Bottom of the lowest band, from local energies, in a hexagonal lattice with plane group p3

A particle in the infinite continuum has H = −∇² + V, where

V = 0.3 C₁ − 0.2 C₂ − 0.1 C₃
C₁ = sin x − sin y − sin(x − y)
C₂ = cos(2x − y) + cos(x − 2y) + cos(x + y)
C₃ = sin(2x − y) − sin(x − 2y) − sin(x + y)

The coordinates are the phases bᵢ·r of the cell's reciprocal basis, so ∇² = ∂x² + ∂x∂y + ∂y², with energies in units of ħ²b₁²/2m. Reciprocal vectors G = (h, j) have integer entries, and |G|² = h² + hj + j². Bound the least energy E₀, which is measured from V's mean.

Bounds are rounded outwards (lower ones down, upper ones up). Percentages come from the printed numbers.

Term by term V ≥ −(0.3×3 + 0.2×3 + 0.1×3) = −1.8, and subdividing the cell proves V ≥ v = −1.38. To improve on E₀ ≥ −1.38, write H = (∇ + ∇S)†·(∇ + ∇S) + ε, with S real and periodic. Here ε = V + ∇²S − |∇S|² is the local energy of exp(−S). The first term is nonnegative and annihilates exp(−S), so min ε ≤ E₀ ≤ max ε (Barta).

Build S from C₁, C₂ and C₃. Each symmetrized wave C below has −∇²C = tC, so its coefficient in ∇Cᵢ·∇Cⱼ is that in CᵢCⱼ times (tᵢ + tⱼ − t)/2.

wave | t | size at most
C₁ | 1 | 3
C₂ | 3 | 3
C₃ | 3 | 3
C₄ = cos x + cos y + cos(x − y) | 1 | 3
C₅ = cos 2x + cos 2y + cos(2x − 2y) | 4 | 3
C₆ = sin 2x − sin 2y − sin(2x − 2y) | 4 | 3
C₇ = cos(3x − y) + cos(2x − 3y) + cos(x + 2y) | 7 | 3
C₈ = sin(3x − y) − sin(2x − 3y) − sin(x + 2y) | 7 | 3
C₉ = cos(3x − 2y) + cos(2x + y) + cos(x − 3y) | 7 | 3
C₁₀ = sin(3x − 2y) − sin(2x + y) − sin(x − 3y) | 7 | 3
C₁₁ = cos 3x + cos 3y + cos(3x − 3y) | 9 | 3
C₁₂ = cos(4x − 2y) + cos(2x − 4y) + cos(2x + 2y) | 12 | 3
C₁₃ = sin(4x − 2y) − sin(2x − 4y) − sin(2x + 2y) | 12 | 3

C₁² = 3/2 − C₄ + C₂ − (1/2) C₅, so |∇C₁|² = 3/2 − (1/2) C₄ − (1/2) C₂ + (1/2) C₅
C₁C₂ = C₁ − C₆ + (1/2) C₈ − (1/2) C₁₀, so ∇C₁·∇C₂ = (3/2) C₁ − (3/4) C₈ + (3/4) C₁₀
C₁C₃ = −(1/2) C₇ + (1/2) C₉, so ∇C₁·∇C₃ = (3/4) C₇ − (3/4) C₉
C₂² = 3/2 + C₂ + C₁₁ + (1/2) C₁₂, so |∇C₂|² = 9/2 + (3/2) C₂ − (3/2) C₁₁ − (3/2) C₁₂
C₂C₃ = −C₃ + (1/2) C₁₃, so ∇C₂·∇C₃ = −(3/2) C₃ − (3/2) C₁₃
C₃² = 3/2 − C₂ + C₁₁ − (1/2) C₁₂, so |∇C₃|² = 9/2 − (3/2) C₂ − (3/2) C₁₁ + (3/2) C₁₂

For S = s₁C₁ + s₂C₂ + s₃C₃, ε has mean −1.5 s₁² − 4.5 s₂² − 4.5 s₃², and its terms include C₁ times 0.3 − s₁ − 3 s₁s₂, C₂ times −0.2 − 3 s₂ + 0.5 s₁² − 1.5 s₂² + 1.5 s₃² and C₃ times −0.1 − 3 s₃ + 3 s₂s₃.

The coefficients 0.3, −1/15 and −1/30 would make ∇²S cancel V. Tuned for a term-by-term estimate, S = 0.24 C₁ − 0.058 C₂ − 0.031 C₃ gives
ε = −0.1058625 + 0.10176 C₁ − 0.0008045 C₂ − 0.001606 C₃ + 0.0288 C₄ − 0.0288 C₅ + 0.01116 C₇ − 0.02088 C₈ − 0.01116 C₉ + 0.02088 C₁₀ + 0.0064875 C₁₁ + 0.0036045 C₁₂ + 0.005394 C₁₃.
The waves add up to at most 0.7241 in size, so E₀ ≥ −0.830.

Tuned for the true minimum, S = 0.3 C₁ − 0.029 C₂ − 0.02 C₃ gives
ε = −0.1405845 + 0.0261 C₁ − 0.0686615 C₂ − 0.03826 C₃ + 0.045 C₄ − 0.045 C₅ + 0.009 C₇ − 0.01305 C₈ − 0.009 C₉ + 0.01305 C₁₀ + 0.0018615 C₁₁ + 0.0006615 C₁₂ + 0.00174 C₁₃.
At (0, 0), ε ≈ −0.339, and subdivision proves −0.362 ≤ ε ≤ 0.12 everywhere.

Since min ε is concave in S, it can be maximized numerically, and then proved by subdivision. The listed waves join S in order of their terms' sizes in the last ε above. The shortfall is measured from the upper end of −0.20616 ≤ E₀ ≤ −0.20615, which Ritz's method and a Schur complement give in 457 fully symmetric functions (the ground state is positive, so it has that symmetry).

waves in S | rounded coefficients of C₁, C₂, C₃ | E₀ ≥ | relative shortfall | time
C₁, C₂ and C₃ | 0.31, −0.029, −0.021 | −0.359 | 74% | 25 ms
+ C₄, C₅ | 0.32, −0.040, −0.019 | −0.274 | 33% | 31 ms
+ C₇, C₈, C₁₀ | 0.32, −0.038, −0.020 | −0.256 | 24% | 73 ms
+ C₆, C₉, C₁₁, C₁₂, C₁₃ | 0.34, −0.044, −0.027 | −0.223 | 8.2% | 0.1 s
+ 13 more from the previous row's ε | 0.34, −0.045, −0.030 | −0.2110 | 2.4% | 0.3 s

Add one wave to C₁, C₂ and C₃ and optimize again, for six of the ten others. C₄ with a rounded coefficient of 0.075 gives E₀ ≥ −0.337 (removing 14% of the shortfall), C₅ with −0.013 gives −0.292 (44%), C₈ with −0.0084 gives −0.323 (24%), C₉ with 0.0051 gives −0.355 (2.6%) and C₁₀ with 0.0074 gives −0.320 (26%). C₇ removes little or nothing.

Second-order perturbation theory gives −0.3²×(3/2)/1 − 0.2²×(3/2)/3 − 0.1²×(3/2)/3 ≈ −0.1600, which is provably too high, by about 22% of |E₀|.